Confining the equilibrium size of ¹Πu in two electrons on two charges 3/2

Two electrons move in the continuum around fixed point charges: X(1) and X(2) are a distance R apart. In atomic units Ĥ = h₁ + h₂ + 1/r₁₂ + C/R, with h = −∇²/2 − (3/2)/r_X(1) − (3/2)/r_X(2). Here C/R is the centres' exact repulsion, so C is 2.25. The point group is D∞h, of whose rotations about the z axis only multiples of 45° are used to sort the states. E(R) is the lowest level in ¹Πu (transforming like x) or ¹Φu. Where is its minimum?

Bounds are rounded outwards (lower ones down, upper ones up), and each chord's constant term comes from its rounded slope. Gaps and the percentage come from the printed numbers, and the gaps are rounded up.

At each size, h is replaced by certified lower bounds on its levels, and 1/r₁₂ by the smaller (Q r₁₂ Q)⁻¹ on a set Q of orbital pairs. That is Bazley's lower bound on E, and it also gives a ρ below the next level. A normalized ψ of K correlated Gaussians gives the upper bound λ, with residual r = (Ĥ − λ)ψ. For a shift c that makes Ĥ + c positive, (Ĥ − E)(Ĥ − ρ)/(Ĥ + c) ≥ 0. This weighted form of Temple's inequality puts E within the gap μ(ρ + c)/(ρ − λ) of λ, for a certified μ ≥ ⟨r|(Ĥ + c)⁻¹|r⟩, rounded up far enough to cover the rounding of λ. An uncertified scan with a small basis locates the well and guides the choice of sizes. At R = 2.33, where ρ = −1.174 and c = 6.235:

K | λ | weighted gap
8 | −1.343 | 0.00646·5.061/0.169 ≤ 0.194
16 | −1.3470 | 0.00142·5.061/0.1730 ≤ 0.0416
32 | −1.34773 | 0.000138·5.061/0.17373 ≤ 0.00403
64 | −1.347781 | 2.26×10⁻⁵·5.061/0.173781 ≤ 0.000659
128 | −1.347789 | 4.71×10⁻⁶·5.061/0.173789 ≤ 0.000138
256 | −1.3477906 | 1.16×10⁻⁶·5.061/0.1737906 ≤ 0.0000338

The well's lowest upper bound is U = −1.3477906, at R = 2.33. Other sizes, each with its own c, can do with fewer Gaussians where they lie well above that:

R | Bazley | ρ | K | λ | weighted gap | best lower bound L | seconds
0.8 | −0.7301 | −0.484 | 8 | −0.718 | 0.00720·7.104/0.234 ≤ 0.219 | −0.7301 | 11
1.5 | −1.3014 | −1.069 | 32 | −1.28797 | 0.000116·5.431/0.21897 ≤ 0.00288 | −1.29085 | 9.4
1.9 | −1.3501 | −1.131 | 64 | −1.338239 | 1.67×10⁻⁵·5.285/0.207239 ≤ 0.000426 | −1.338665 | 14
2.1 | −1.3562 | −1.169 | 128 | −1.345644 | 4.93×10⁻⁶·5.16/0.176644 ≤ 0.000145 | −1.345789 | 20
2.21 | −1.3571 | −1.171 | 256 | −1.3472717 | 1.31×10⁻⁶·5.211/0.1762717 ≤ 0.0000388 | −1.3473105 | 54
2.265 | −1.3575 | −1.173 | 256 | −1.3476437 | 1.10×10⁻⁶·5.034/0.1746437 ≤ 0.0000318 | −1.3476755 | 55
2.29 | −1.3570 | −1.173 | 256 | −1.3477342 | 1.36×10⁻⁶·5.045/0.1747342 ≤ 0.0000393 | −1.3477735 | 56
2.33 | −1.3572 | −1.174 | 256 | −1.3477906 | 1.16×10⁻⁶·5.061/0.1737906 ≤ 0.0000338 | −1.3478244 | 76
2.38 | −1.3567 | −1.174 | 256 | −1.3477277 | 1.08×10⁻⁶·5.081/0.1737277 ≤ 0.0000316 | −1.3477593 | 55
2.41 | −1.3572 | −1.175 | 256 | −1.3476290 | 1.14×10⁻⁶·5.092/0.1726290 ≤ 0.0000337 | −1.3476627 | 64
2.47 | −1.3561 | −1.176 | 256 | −1.3473186 | 1.10×10⁻⁶·5.114/0.1713186 ≤ 0.0000329 | −1.3473515 | 51
2.58 | −1.3546 | −1.175 | 256 | −1.3464599 | 1.43×10⁻⁶·5.153/0.1714599 ≤ 0.0000430 | −1.3465029 | 67
2.77 | −1.3522 | −1.175 | 128 | −1.344536 | 4.97×10⁻⁶·5.213/0.169536 ≤ 0.000153 | −1.344689 | 19
3.05 | −1.3481 | −1.175 | 64 | −1.341780 | 2.37×10⁻⁵·5.088/0.166780 ≤ 0.000724 | −1.342504 | 9.8
3.3 | −1.3464 | −1.195 | 128 | −1.340172 | 5.88×10⁻⁶·5.124/0.145172 ≤ 0.000208 | −1.340380 | 21
3.45 | −1.3455 | −1.194 | 64 | −1.339703 | 2.28×10⁻⁵·5.154/0.145703 ≤ 0.000807 | −1.340510 | 9.9
3.55 | −1.3447 | −1.195 | 256 | −1.3396236 | 1.39×10⁻⁶·5.172/0.1446236 ≤ 0.0000498 | −1.3396734 | 66
3.9 | −1.3446 | −1.195 | 64 | −1.340540 | 2.10×10⁻⁵·5.229/0.145540 ≤ 0.000755 | −1.341295 | 11
4.3 | −1.3466 | −1.175 | 128 | −1.343387 | 4.67×10⁻⁶·5.302/0.168387 ≤ 0.000148 | −1.343535 | 19
4.6 | −1.3488 | −1.186 | 128 | −1.346226 | 4.28×10⁻⁶·5.325/0.160226 ≤ 0.000143 | −1.346369 | 19

Scaling lengths by R turns R²Ĥ into a kinetic energy plus R times a fixed potential, so R²E is concave and lies above its chords. Between sizes a and b, R²(E − U) is therefore at least its own chord less |U|(R − a)(b − R). Give each size with L > U the reach w = R√((L − U)/|U|), rounded down. By Cauchy–Schwarz, E stays above U between two sizes whose reaches add up to more than the step between them:

R | L − U | w | w + next w, against the step
0.8 | 0.6176906 | 0.541 | 0.849 > 0.7
1.5 | 0.0569406 | 0.308 | 0.464 > 0.4
1.9 | 0.0091256 | 0.156 | 0.2369 > 0.2
2.1 | 0.0020016 | 0.0809 | 0.1226 > 0.11
2.21 | 0.0004801 | 0.0417 | 0.0626 > 0.055
2.265 | 0.0001151 | 0.0209 | 0.02905 > 0.025
2.29 | 0.0000171 | 0.00815 | —
2.33 | −0.0000338 | no reach | —
2.38 | 0.0000313 | 0.0114 | 0.0348 > 0.03
2.41 | 0.0001279 | 0.0234 | 0.0679 > 0.06
2.47 | 0.0004391 | 0.0445 | 0.1242 > 0.11
2.58 | 0.0012877 | 0.0797 | 0.2117 > 0.19
2.77 | 0.0031016 | 0.132 | 0.323 > 0.28
3.05 | 0.0052866 | 0.191 | 0.435 > 0.25
3.3 | 0.0074106 | 0.244 | 0.497 > 0.15
3.45 | 0.0072806 | 0.253 | 0.528 > 0.1
3.55 | 0.0081172 | 0.275 | 0.545 > 0.35
3.9 | 0.0064956 | 0.27 | 0.511 > 0.4
4.3 | 0.0042556 | 0.241 | 0.39 > 0.3
4.6 | 0.0014216 | 0.149 | —

For small R, uniting the centres and dropping the electrons' repulsion (1s², charge 3) gives E ≥ −9 + 2.25/R, which is at least 2.25 up to R = 0.2. Its reach there is 0.326, and 0.867 > 0.6 joins it to R = 0.8. Over R ≤ 4.6, then, E is lowest between R = 2.29 and 2.38 (±1.9%), which proves a local minimum. The chords there, rounded down to R²E ≥ 7.2071351 − 6.2336219R and 7.4570416 − 6.3408779R, keep E above −1.347902 and −1.347946, so that minimum is in [−1.347946, −1.3477906]. E is at least −1.3396734 at R = 3.55 and down to −1.346226 or less at 4.6, so a barrier separates the well from the latter size. Scaling a trial function of kinetic energy T from its own size a gives E(R) ≤ T(a/R)² + (λ − T)(a/R). That is weakest between R = 3.55 and 3.9, where T = 1.3394 and 1.3603, and keeps E below −1.336 all the way. So the barrier is between 0.0081172 and 0.011946 high. The minimum is at least 0.902054 above separated centres with one 1s electron on a charge 3/2 and one 1s electron on another charge 3/2 (−9/8 − 9/8 = −2.25). Bazley's bounds alone first exceed U at R = 1.5 and 3.3, going outwards.